Band minimum with Rashba spin–orbit coupling, in a square lattice with plane group p4mm

A spin-½ particle in the infinite plane has H = p² + 0.3 p₁σy − 0.3 p₂σx + V, where p₁ and p₂ are the components of −i∇ along ∇x and across it (on the side of ∇y), and

V = −1.5 C₁ − 0.6 C₂ + 0.3 C₃
C₁ = cos x cos y
C₂ = cos 2x + cos 2y
C₃ = cos 3x + cos 3y

Lengths are in units of a/2π and energies of (2πħ/a)²/2m, for a square of side a. Reciprocal vectors G = (h, j) have integer entries, and |G|² = h² + j². Bound its least energy E₁ over all Bloch vectors.

Bounds are rounded outwards (lower ones down, upper ones up), and squared distances are rounded up. Percentages come from the printed numbers.

Term by term, V ≥ v = −(1.5×1 + 0.6×2 + 0.3×2) = −3.3. First bound E₀, the least energy of p² + V, whose eigenfunction is positive and so fully symmetric.

function | t = p² | mean square
f₁ = 1 | 0 | 1
f₂ = cos x cos y | 2 | 1/4
f₃ = cos 2x + cos 2y | 4 | 1
f₄ = cos 2x cos y + cos x cos 2y | 5 | 1/2
f₅ = cos 2x cos 2y | 8 | 1/4
f₆ = cos 3x + cos 3y | 9 | 1
f₇ = cos 3x cos y + cos x cos 3y | 10 | 1/2
f₈ = cos 4x cos y + cos x cos 4y | 17 | 1/2

C₁f₁ = f₂
C₂f₁ = f₃
C₃f₁ = f₆
Vf₁ = −1.5 f₂ − 0.6 f₃ + 0.3 f₆
C₁f₂ = (1/4) f₁ + (1/4) f₃ + (1/4) f₅
C₂f₂ = f₂ + (1/2) f₇
C₃f₂ = (1/2) f₄ + (1/2) f₈
Vf₂ = −0.375 f₁ − 0.6 f₂ − 0.375 f₃ + 0.15 f₄ − 0.375 f₅ − 0.3 f₇ + 0.15 f₈

Orthogonal to f₁ and f₂, p² + V ≥ t + v ≥ 1 − 3.3 = −2.3. So E = −2.301 is a lower bound if the Schur complement of p² + V − E on f₁ and f₂ is nonnegative. Each other function lowers that by at most the product of its couplings over t + v − E, which leaves [[a, b], [b, c]], with
a = 2.301 − 0.36/3.001 − 0.09/8.001 ≥ 2.1697
c = 0.92525 − 0.140625/3.001 − 0.01125/4.001 − (9/256)/7.001 − 0.045/9.001 − 0.01125/16.001 ≥ 0.8648
|b| = |−0.375 − 0.225/3.001| ≤ 0.45
As a > 0 and ac ≥ b², E₀ ≥ −2.301. From above, f₁ + u f₂ has energy (−0.75 u + 0.35 u²)/(1 + 0.25 u²), and u = 0.87 gives E₀ ≤ −0.325. More functions give −0.53798 ≤ E₀ ≤ −0.53797.

Without V the least energy is min [p² − 0.3 |p|] = −0.0225, so E₁ ≥ −3.3225. Multiplying the minimizing spinor plane wave by that eigenfunction gives E₁ ≤ E₀ − 0.0225 ≤ −0.5604. Completing squares, H = (p₁ + 0.15σy)² + (p₂ − 0.15σx)² − 0.045 + V. A gauge field, even a matrix one, can't bring the kinetic energy below that of the spinor's modulus, so this diamagnetic inequality gives E₁ ≥ E₀ − 0.045 ≥ −0.5830. Or give a share s of p² to the spin terms and the rest to V, and add the two parts' least energies. These rows include the best of s = 0.1, 0.2, …, 0.9:

s | spin part ≥ | lattice part ≥ | E₁ ≥
0.2 | −0.1125 | −0.7042 | −0.8167
0.4 | −0.0563 | −0.9555 | −1.0118

V's symmetries, with the spin turned to match, and time reversal leave 1/8 of the zone, a triangle with corners Γ = (0, 0), X = (1/2, 0) and M = (1/2, 1/2). Keep 354 spinor waves, and use H ≥ p² − 0.3 |p| − 3.3 on the rest, with |p| ≥ |G| − max |k|, in a Schur complement at energy 0.5, to get a lower matrix. Cut the domain into cells, and let μ be the lower matrix's least eigenvalue at k, which is at most the lowest band there. For any point c, μ − |k − c|² is concave in k, so its least value at the corners bounds the whole cell. With rounded entries, eight triangles give E₁ ≥ −0.5790:

corners | μ there | c | squared distance to c | least difference
Γ, (1/8, 0), (1/8, 1/8) | −0.5633, −0.5726, −0.5725 | (0.1, 0.06) | 0.0136, 0.0043, 0.0049 | −0.5774
(1/8, 0), (1/4, 0), (1/8, 1/8) | −0.5726, −0.5690, −0.5725 | (0.17, 0.06) | 0.0057, 0.0100, 0.0063 | −0.5790
(1/8, 1/8), (1/4, 0), (1/4, 1/8) | −0.5725, −0.5690, −0.5659 | (0.18, 0.07) | 0.0061, 0.0098, 0.0080 | −0.5788
(1/8, 1/8), (1/4, 1/8), (1/4, 1/4) | −0.5725, −0.5659, −0.5560 | (0.16, 0.15) | 0.0019, 0.0088, 0.0181 | −0.5747
(1/4, 0), (3/8, 1/8), (1/4, 1/4) | −0.5690, −0.5499, −0.5560 | (0.25, 0.1) | 0.0100, 0.0163, 0.0225 | −0.5790
(1/4, 0), X, (3/8, 1/8) | −0.5690, −0.5315, −0.5499 | (0.3, 0) | 0.0025, 0.0400, 0.0213 | −0.5715
(1/4, 1/4), X, (1/2, 1/4) | −0.5560, −0.5315, −0.5262 | (0.35, 0.15) | 0.0200, 0.0450, 0.0325 | −0.5765
(1/4, 1/4), (1/2, 1/4), M | −0.5560, −0.5262, −0.5090 | (0.33, 0.33) | 0.0128, 0.0353, 0.0578 | −0.5688

Ritz's value at about (0.152, 0), found by the bisection below, gives E₁ ≤ −0.572874. The slack is the distance to the best upper bound, as a share of E₀ − E₁ ≈ 0.0349. Now bisect the worst cell repeatedly, each half keeping its parent's bound if that is better. Here the corner values and distances aren't rounded.

method | E₁ ≥ | slack | time
diamagnetic | −0.5830 | 29% | –
sharing, s = 0.2 | −0.8167 | 699% | –
one triangle | −0.6626 | 257% | 0.2 s
eight triangles | −0.5788 | 17% | 2.4 s
30 triangles | −0.57356 | 2.0% | 8.6 s
120 triangles | −0.572880 | 0.017% | 35 s

So −0.572880 ≤ E₁ ≤ −0.572874. At Γ the band is at least −0.5633, so the minimum isn't there. The spin terms gain between 1.55 and 1.56 times what they do without V. At other couplings:

spin–orbit terms times | E₀ − E₁ | without V | a near-best k
0.5 | [0.0086, 0.0087] | 0.0056 | (0.07, 0.004)
1 | [0.0348, 0.0350] | 0.0225 | (0.15, 0)
1.5 | [0.0790, 0.0792] | 0.0506 | (0.23, 0)